Quenched free energy of a disordered Widom–Rowlinson chain

Two species share an infinite chain, one particle to a site, and unlike ones may not be neighbours. A step adds a site, with weight u or v for a particle of the first or second species, or w if it is empty. Steps are independently of type A with (u, v) = (2, 1) or B with (u, v) = (1, 2), with probabilities 2/3 and 1/3, and w = 1 throughout. Bound γ = lim ⟨ln Z⟩/N = −βf per step.

Bounds are rounded outwards (lower ones down, upper ones up), and the gaps between them come from the printed numbers.

The state is the last site: empty, first or second species. From the old state (row) to the new (column), the transfer matrices are A = [1 2 1; 1 2 0; 1 0 1] and B = [1 1 2; 1 1 0; 1 0 2].

By Jensen, averaging Z itself bounds γ from above: (2/3)A + (1/3)B = [3 5 4; 3 5 0; 3 0 4]/3 has the characteristic polynomial 9λ³ − 36λ² + 20λ + 20 and top eigenvalue 3.0209, so γ ≤ 1.1056. Multiplying each type's matrix by some c > 0 only adds ⟨ln c⟩ to γ, but can improve this annealed bound (Morita). Annealing shifts the types' frequencies to 0.685 and 0.315, and c = (12, 13) counters that. It gives [37 61 50; 37 61 0; 37 0 50]/3, with eigenvalue 37.2052, and subtracting (2/3) ln 12 + (1/3) ln 13 leaves γ ≤ 1.1049. Such weights on runs of 2, 3 and 4 steps give 1.10449, 1.104404 and 1.1043867. From below, ln Z is convex in the entries' logarithms, so each entry may be replaced by its geometric mean: [1 1.5874 1.2599; 1 1.5874 0; 1 0 1.2599] has eigenvalue 2.9329, and γ ≥ 1.0759.

End the product of matrices with the column e = (4, 3, 2), which doesn't change γ. A step M after the k steps W multiplies Z by a weighted mean of the ratios of WMe's components to We's, whatever came earlier. So the mean logarithms of the least and greatest ratio bound γ.
k = 0: Ae = (12, 10, 6): 3 to 10/3; Be = (11, 7, 8): 7/3 to 4. So (2/3) ln 3 + (1/3) ln(7/3) ≤ γ ≤ (2/3) ln(10/3) + (1/3) ln 4, or 1.014 ≤ γ ≤ 1.265.
k = 1: AAe = (38, 32, 18): 3 to 16/5; ABe = (33, 25, 19): 5/2 to 19/6; BAe = (34, 22, 24): 3 to 22/7; BBe = (34, 18, 27): 18/7 to 27/8. So (2/3) ln 3 + (2/9) ln(5/2) + (1/9) ln(18/7) ≤ γ ≤ (4/9) ln(16/5) + (2/9) ln(19/6) + (2/9) ln(22/7) + (1/9) ln(27/8), or 1.040 ≤ γ ≤ 1.163.
k = 2: AAAe = (120, 102, 56): 28/9 to 51/16; AABe = (102, 83, 52): 83/32 to 26/9; ABAe = (102, 78, 58): 58/19 to 78/25; ABBe = (97, 70, 61): 14/5 to 61/19; BAAe = (106, 70, 74): 37/12 to 35/11; BABe = (96, 58, 71): 29/11 to 71/24; BBAe = (104, 56, 82): 82/27 to 28/9; BBBe = (106, 52, 88): 26/9 to 88/27. So 1.079 ≤ γ ≤ 1.136.
k = 3: AAAAe = (380, 324, 176): 22/7 to 54/17; AAABe = (320, 268, 154): 134/51 to 11/4; AABAe = (316, 258, 160): 40/13 to 258/83; AABBe = (298, 237, 158): 237/83 to 79/26; ABAAe = (320, 246, 180): 90/29 to 41/13; ABABe = (283, 212, 167): 106/39 to 167/58; ABBAe = (298, 216, 186): 186/61 to 108/35; ABBBe = (298, 210, 194): 3 to 194/61; BAAAe = (334, 222, 232): 116/37 to 111/35; BAABe = (289, 185, 206): 37/14 to 103/37; BABAe = (296, 180, 218): 218/71 to 90/29; BABBe = (289, 167, 219): 167/58 to 219/71; BBAAe = (324, 176, 254): 127/41 to 22/7; BBABe = (296, 154, 238): 11/4 to 119/41; BBBAe = (324, 160, 268): 67/22 to 40/13; BBBBe = (334, 158, 282): 79/26 to 141/44. So 1.092 ≤ γ ≤ 1.119.

Gaps are relative to the plain annealed bound's excess over the last row's midpoint, 0.0012.
k | sequences | γ ≥ | γ ≤ | gap | time
3 | 16 | 1.092 | 1.119 | 2250% | <0.01 s
4 | 32 | 1.098 | 1.111 | 1083% | <0.01 s
5 | 64 | 1.1018 | 1.1075 | 475% | <0.01 s
6 | 128 | 1.1031 | 1.1058 | 225% | <0.01 s
7 | 256 | 1.1038 | 1.1051 | 108% | <0.01 s
8 | 512 | 1.10412 | 1.10469 | 48% | <0.01 s
10 | 2,048 | 1.10432 | 1.10445 | 11% | <0.01 s
12 | 8,192 | 1.104369 | 1.104397 | 2.3% | 0.03 s
14 | 32,768 | 1.1043793 | 1.1043850 | 0.48% | 0.1 s
16 | 131,072 | 1.1043813 | 1.1043826 | 0.11% | 0.6 s
18 | 524,288 | 1.10438176 | 1.10438204 | 0.023% | 2 s

The periodic chain ABA = [11 14 8; 8 12 5; 7 6 6] grows at 1.0892 per step, below γ. Long pure stretches, with eigenvalues 3.1701 and 3.1701, give 1.1538, above γ.